A one-dimensional cluster ABC with contact forces

The real line holds one particle A of mass 1, one particle B of mass 1 and one particle C of mass 2. H = Σpᵢ²/2mᵢ + Σgᵢⱼδ(xᵢ − xⱼ) over three pairs (ħ = 1), where g(AB) = −3, g(AC) = −1 and g(BC) = −3. Is ABC stable, and where is the bottom E of its spectrum?

Decimal bounds, including those on the margin of stability, are rounded outwards (lower ones down, upper ones up). Percentages come from the printed bounds.

A pair of reduced mass μ has the cusp exp(−κ|x|), with κ = −μg: κ(AB) = 3 × 1/2 = 3/2, κ(AC) = 1 × 2/3 = 2/3 and κ(BC) = 3 × 2/3 = 2. So AB is bound at −½ × 3/2 × 3 = −9/4, AC is bound at −½ × 2/3 × 1 = −1/3 and BC is bound at −½ × 2 × 3 = −3.

Hall–Post: the internal kinetic energy is the sum of the pairs' relative ones with weights (mᵢ + mⱼ)/4, and each weight divides that pair's energy. That gives E ≥ −(9/4)/(1/2) − (1/3)/(3/4) − 3/(3/4) = −161/18 ≥ −8.9445.

Barta: E is at least the least Hψ/ψ of any positive ψ. The product ψ of the three cusps cancels every δ, and decays in each gap at the rate a = Σκ of the pairs spanning it. With vᵢ = −∂ᵢ ln ψ/mᵢ, the three orderings up to reflection have
ordering | a | v | Hψ/ψ = −Σ½mv² | probability
ABC | 13/6, 8/3 | −13/6, −1/2, 4/3 | −169/72 − 1/8 − 16/9 = −17/4 | 21/50
ACB | 13/6, 7/2 | −13/6, −2/3, 7/2 | −169/72 − 4/9 − 49/8 = −107/12 | 8/25
BAC | 7/2, 8/3 | −7/2, 5/6, 4/3 | −49/8 − 25/72 − 16/9 = −33/4 | 13/50
The least value, in ACB, proves E ≥ −107/12 ≥ −8.9167. The probabilities go as 1/Πa, and averaging gives E ≤ −407/60 ≤ −6.7833.

The v need not be a gradient. Squaring ∂ᵢ + mᵢvᵢ proves E ≥ −max Σ½mv² whenever the separation speeds of two neighbours, before and after their exchange, add up to at least −2g: 6 for AB, 2 for AC and 6 for BC. The optimum rounds to this, with v reversed and negated in mirror images.
ordering | v | Σ½mv²
ABC | −2.78, −0.66, 1.71 | 7.0061
ACB | −1.96, −0.55, 3.08 | 6.9665
BAC | −3.2, 0.68, 1.27 | 6.9641
In ACB, for instance, AC has 1.41 + 0.59 = 2 with CAB and CB has 3.63 + 2.37 = 6 with ABC. Hence E ≥ −7.0061.

For an upper bound, let the rate in a gap depend freely on the two groups that it separates: a = 2.3 for A–BC, 3.3 for B–AC and 2.9 for C–AB.
ordering | probability | v | Σ½mv² | contacts Σga
ABC | 0.3882 | −2.3, −0.6, 1.45 | 4.928 | −6.9 − 8.7 = −15.6
ACB | 0.3412 | −2.3, −0.5, 3.3 | 8.340 | −2.3 − 9.9 = −12.2
BAC | 0.2706 | −3.3, 0.4, 1.45 | 7.628 | −9.9 − 2.9 = −12.8
The unrounded entries give E ≤ −6.8600, and sums of 3, 8 and 24 such functions give −6.8771, −6.8972 and −6.9008 (0.58 s).

Against E ≤ −6.9008, relative gaps are 30% for Hall–Post, 29% for Barta and 1.1% for the unrounded v, whose bound is −6.9791 (8 ms). Uncertified, the optimum's multipliers (and the trial state) give probability 0.336 (0.369) to ABC, 0.374 (0.354) to ACB and 0.290 (0.277) to BAC, while ⟨δ⟩ is 1.86 (1.82) for AB, 1.47 (1.55) for AC and 2.30 (2.26) for BC.

Thresholds are −3 for A + BC, −9/4 for C + AB and −1/3 for B + AC. So ABC is stable, by at least 3.9008 and at most 3.9791, against A + BC.